Ground-state positivity for the transverse-field Ising model on a graph of five sites and five bonds

Each site has a spin ½ with Pauli matrices X, Y, Z, and a string is a product of these. Without a trial state, bound ⟨O⟩ from below in every ground state, for
  (a) H = 2Z₁Z₂ + 2Z₂Z₃ + 2Z₂Z₄ + 2Z₃Z₄ + 2Z₄Z₅ − X₁ − X₂ − X₃ − X₄ − X₅
    O = X₅
  (b) H = 4Z₁Z₂ + 2Z₂Z₃ + Z₂Z₄ + 2Z₃Z₄ + 4Z₄Z₅ − 5X₁ − 3X₂ − 3X₃ − 3X₄ − 5X₅
    O = −Z₄Z₅
  (c) H = −Z₁Z₂ − Z₂Z₃ − Z₂Z₄ − Z₃Z₄ − Z₄Z₅ − X₁ − X₂ − X₃ − X₄ − X₅
    O = X₅
  (d) H = Z₁Z₂ − 3Z₂Z₃ − 3Z₂Z₄ − 3Z₃Z₄ + Z₄Z₅ − X₁ − 2X₂ − 2X₃ − 2X₄ − X₅
    O = X₅

Lower bounds are rounded down. Percentages come from the rounded numbers as printed.

(a) No operator A can lower a ground state's energy E₀, so ⟨A†[H, A]⟩ = ⟨A†(H − E₀)A⟩ ≥ 0. Write Re for the Hermitian part. Squares have nonnegative means in any state. Take
  A₁ = 7Z₅ − 3iY₅
    [H, A₁] = −12Z₄X₅ + 14iY₅ − 6Z₅
    Re(A₁†[H, A₁]) = −84 − 36Z₄Z₅ + 116X₅
  A₂ = 10 − 5X₅ + 9Z₄Z₅
    A₂² = 206 − 100X₅ + 180Z₄Z₅
Let W = 5Re(A₁†[H, A₁]) + A₂², and compare it with O term by term:
operator | coefficient in W | in 480·O
X₅ | 5·116 − 100 = 480 | 480
Z₄Z₅ | 5·(−36) + 180 = 0 | 0
1 | 5·(−84) + 206 = −214 | 0
So 480·O = W + 214. As ⟨W⟩ ≥ 0, ⟨O⟩ ≥ 107/240 ≥ 0.4458.

Numerically (uncertified) the mean is 0.637, of which the bound proves 70%.

(b) A commutator with H has mean 0 in any eigenstate. Take
  A₁ = 5X₅ − 2iZ₄Y₅
    [H, A₁] = 40iZ₄Y₅ − 16X₅ + 12Y₄Y₅ − 20Z₄Z₅
    Re(A₁†[H, A₁]) = −160 − 232Z₄Z₅ + 24X₄ + 40X₅
  A₂ = 2 − X₄ − X₅ + iY₄Z₅
    A₂†A₂ = 7 − 4X₄ − 4X₅ + 2X₄X₅ + 2Z₄Z₅ − 2Y₄Y₅
  i[H, Z₄Y₅]/2 = 4X₅ − 3Y₄Y₅ + 5Z₄Z₅, whose mean is 0
Let W = Re(A₁†[H, A₁]) + 6A₂†A₂ − 4(i[H, Z₄Y₅]/2):
operator | in W | in 240·O
Z₄Z₅ | −232 + 6·2 − 4·5 = −240 | −240
X₄ | 24 + 6·(−4) = 0 | 0
X₅ | 40 + 6·(−4) − 4·4 = 0 | 0
X₄X₅ | 6·2 = 12 | 0
Y₄Y₅ | 6·(−2) − 4·(−3) = 0 | 0
1 | −160 + 6·7 = −118 | 0
So 240·O = W + 118 − 12X₄X₅. As ⟨W⟩ ≥ 0 and no string's mean exceeds 1 in size, ⟨O⟩ ≥ (118 − 12)/240 = 53/120 ≥ 0.4416.

Numerically the mean is 0.456, of which the bound proves 97%.

(c) Take
  A₁ = 4Z₅ − 3iY₅
    [H, A₁] = 6Z₄X₅ + 8iY₅ − 6Z₅
    Re(A₁†[H, A₁]) = −48 + 18Z₄Z₅ + 50X₅
  A₂ = 3Z₅ − 2iY₅ − 2Z₄
    A₂†A₂ = 17 − 12X₅ − 12Z₄Z₅
Let W = 2Re(A₁†[H, A₁]) + 3A₂†A₂:
operator | in W | in 64·O
X₅ | 2·50 + 3·(−12) = 64 | 64
Z₄Z₅ | 2·18 + 3·(−12) = 0 | 0
1 | 2·(−48) + 3·17 = −45 | 0
So 64·O = W + 45. Thus ⟨O⟩ ≥ 45/64 ≥ 0.7031.

Numerically the mean is 0.801, of which the bound proves 88%.

(d) Take
  A₁ = 4Z₅ − 3iY₅
    [H, A₁] = −6Z₄X₅ + 8iY₅ − 6Z₅
    Re(A₁†[H, A₁]) = −48 − 18Z₄Z₅ + 50X₅
  A₂ = 2X₅ + 2Z₄Z₅ − 3iZ₄Y₅
    A₂†A₂ = 17 + 12Z₄Z₅ − 12X₅
Let W = 2Re(A₁†[H, A₁]) + 3A₂†A₂:
operator | in W | in 64·O
X₅ | 2·50 + 3·(−12) = 64 | 64
Z₄Z₅ | 2·(−18) + 3·12 = 0 | 0
1 | 2·(−48) + 3·17 = −45 | 0
So 64·O = W + 45. Thus ⟨O⟩ ≥ 45/64 ≥ 0.7031.

Numerically the mean is 0.790, of which the bound proves 89%.